A Peierls distortion of the attractive Hubbard model on a branched chain with eight sites per cell at n = 1/4

Spin-½ electrons move on an infinite one-dimensional lattice with sites A, B, C, D, E, F, G and L in each cell. Each cell's bonds, with the far end's cell offset in brackets, are of four types:
  α: A–B, E–F
  β: A–C, E–G
  γ: B–D, F–L
  δ: C–G, G–C(1)
Coordination numbers are 2 for A, B, E and F, 3 for C and G, and 1 for D and L.

  H = −Σ_bonds t T_ij + Σ_sites U d_i,

with T_ij = Σ_σ (c†_iσ c_jσ + h.c.), n_i = n_i↑ + n_i↓ and d_i = n_i↑ n_i↓. Here t = 1 and U = −6. There are n = 1/4 electrons per site, or 2 per cell, and e is the ground-state energy per site. A static distortion multiplies t by 1 + u on C–G, and by 1 − u on G–C(1), at an elastic cost Ku² per site, with |u| ≤ 1. For which K does the minimum of Φ = e(u) + Ku² provably lie at u ≠ 0, and where?

Bounds on e, Φ and |u| are rounded outwards (lower ones down, upper ones up), and the limits on K down; a tiny safety margin can shift even round values. Gaps come from the printed numbers.

Lower bounds come from Anderson's argument. In a symmetry-averaged state equivalent terms have equal means, so one cell of H − μ Σ n_i has the same mean as any cluster operator h with the same total coefficient for each type of term. That mean is at least the lowest level of h over all particle numbers, or the sum of these if several clusters share h. The equivalent sites are A ~ E, B ~ F, C ~ G and D ~ L. At u ≠ 0 only the symmetries that keep the distortion count, so some types split. The coefficients are optimized on the sites A0 B0 C0 D0 (I) and C0 E0 G0 C1 (II), and then on A0 C0 E0 F0 G0 L0 C1, there with T_ij and S_i·S_j allowed on further pairs (S_i the spin at i), in 1 s a point. Sites are named by position, so B1 is site B of cell 1. Upper bounds are from matrix-product states of bond dimension up to 56. The gap between the two is given relative to the energy 0.1728 that the undistorted trial state gains over uncorrelated sites, filled at random so as to minimize just the on-site terms. At u = 0 these have energy −0.7500.

At u = 0, with sites numbered from 1 as listed, the coefficients on four sites, at μ = −3.61, round to
  h on I = −2 T_12 − 0.84 T_13 − 2 T_24 − 7.91 d_1 − 12 d_2 + 0.22 d_3 − 12 d_4 + 4.99 n_1 + 7.22 n_2 + 0.16 n_3 + 7.22 n_4.
  h on II = −1.16 T_23 − 2(T_13 + T_34)/2 − 4.09 d_2 − 2.12(d_1 + d_4)/2 − 10.1 d_3 + 2.23 n_2 + 1.23(n_1 + n_4)/2 + 5.83 n_3.
With 0, 1, 2, … electrons the lowest levels are about 0.000, −0.001, 0.004, 0.37, 0.67, 2.56, 3.10, 6.85, 7.49 on I; 0.00, 0.21, −0.584, −0.19, −0.541, −0.03, −0.41, 2.17, 2.27 on II. The proved minima give e ≥ [−0.0008 − 0.5837 − 3.61 × 2]/8 ≥ −0.9756. A separate certificate, not shown, has less rounded coefficients, and its own minima over all particle numbers give −0.9753.

At u = 0.5, the coefficients on four sites, at μ = −3.74, round to
  h on I = −2 T_12 − 0.63 T_13 − 2 T_24 − 6.1 d_1 − 12 d_2 + 0.1 d_3 − 12 d_4 + 4 n_1 + 7.48 n_2 + 0.12 n_3 + 7.48 n_4.
  h on II = −1.37 T_23 − 1.5 T_13 − 0.5 T_34 − 5.9 d_2 − 2.16 d_1 − 9.99 d_3 + 0.05 d_4 + 3.48 n_2 + 1.56 n_1 + 5.86 n_3 − 0.06 n_4.
The levels are about 0.000, 0.004, 0.007, 0.49, 0.73, 2.93, 3.29, 7.69, 8.16 on I; 0.00, −0.12, −0.399, −0.401, −0.398, 0.49, 0.47, 3.44, 3.68 on II. The proved minima give e ≥ [−0.0001 − 0.4010 − 3.74 × 2]/8 ≥ −0.9852. A separate certificate with less rounded coefficients gives −0.9846.

The table's other lower bounds, including all those on 7 sites, come from separate certificates that are not shown. Unless stated otherwise, what follows uses the better lower bound in each row.
u | lower bound, 4 sites | lower bound, 7 sites | upper bound | gap
0 | −0.9753 | −0.9538 | −0.9228 | 18%
0.1 | −0.9754 | −0.9544 | – | –
0.2 | −0.9755 | −0.9545 | −0.9297 | 14%
0.3 | −0.9762 | −0.9563 | −0.9379 | 11%
0.4 | −0.9789 | −0.9610 | −0.9486 | 7.2%
0.5 | −0.9846 | −0.9692 | −0.9612 | 4.6%
0.6 | −0.9932 | −0.9804 | −0.9755 | 2.8%
0.8 | −1.0180 | −1.0093 | −1.0078 | 0.87%
1 | −1.0506 | −1.0446 | – | –

The lattice distorts if some trial state has Φ below the lower bound at u = 0:
  u = 0.2: −0.9297 is too high
  u = 0.3: −0.9379 is too high
  u = 0.4: −0.9486 is too high
  u = 0.5: (−0.9538 + 0.9612)/0.5² proves it for K < 0.029
  u = 0.6: (−0.9538 + 0.9755)/0.6² proves it for K < 0.060
  u = 0.8: (−0.9538 + 1.0078)/0.8² proves it for K < 0.084
So u ≠ 0 for every K < 0.084. The bound from four sites would reach K < 0.050. If the trial energy at u = 0 were exact, the limit would be 0.172.

A symmetry reverses u, and e is concave in u since H is linear in it. So between grid points e lies above the chords of the lower bounds. At K = 0.068 the best trial state has Φ ≤ −1.0078 + 0.068 × 0.8² ≤ −0.9642.
range of u | slope of the chord | Φ is at least | verdict
0 to 0.1 | −0.006 | −0.9540 | excluded
0.1 to 0.2 | −0.001 | −0.9538 | excluded
0.2 to 0.3 | −0.018 | −0.9518 | excluded
0.3 to 0.4 | −0.047 | −0.9504 | excluded
0.4 to 0.5 | −0.082 | −0.9522 | excluded
0.5 to 0.6 | −0.112 | −0.9560 | excluded
0.6 to 0.8 | −0.1445 | −0.9658 | possible
0.8 to 1 | −0.1765 | −0.9766 | possible
Solving for the crossings, and rounding outwards, leaves 0.75 ≤ |u| ≤ 1.

At K = 0.046, u = 0.8 gives Φ ≤ −0.9783, which leaves 0.77 ≤ |u| ≤ 1. At K = 0.1, u = 0.8 gives Φ ≤ −0.9438, which leaves every u. At K = 0.4, u = 0 gives Φ ≤ −0.9228, which leaves |u| ≤ 0.29.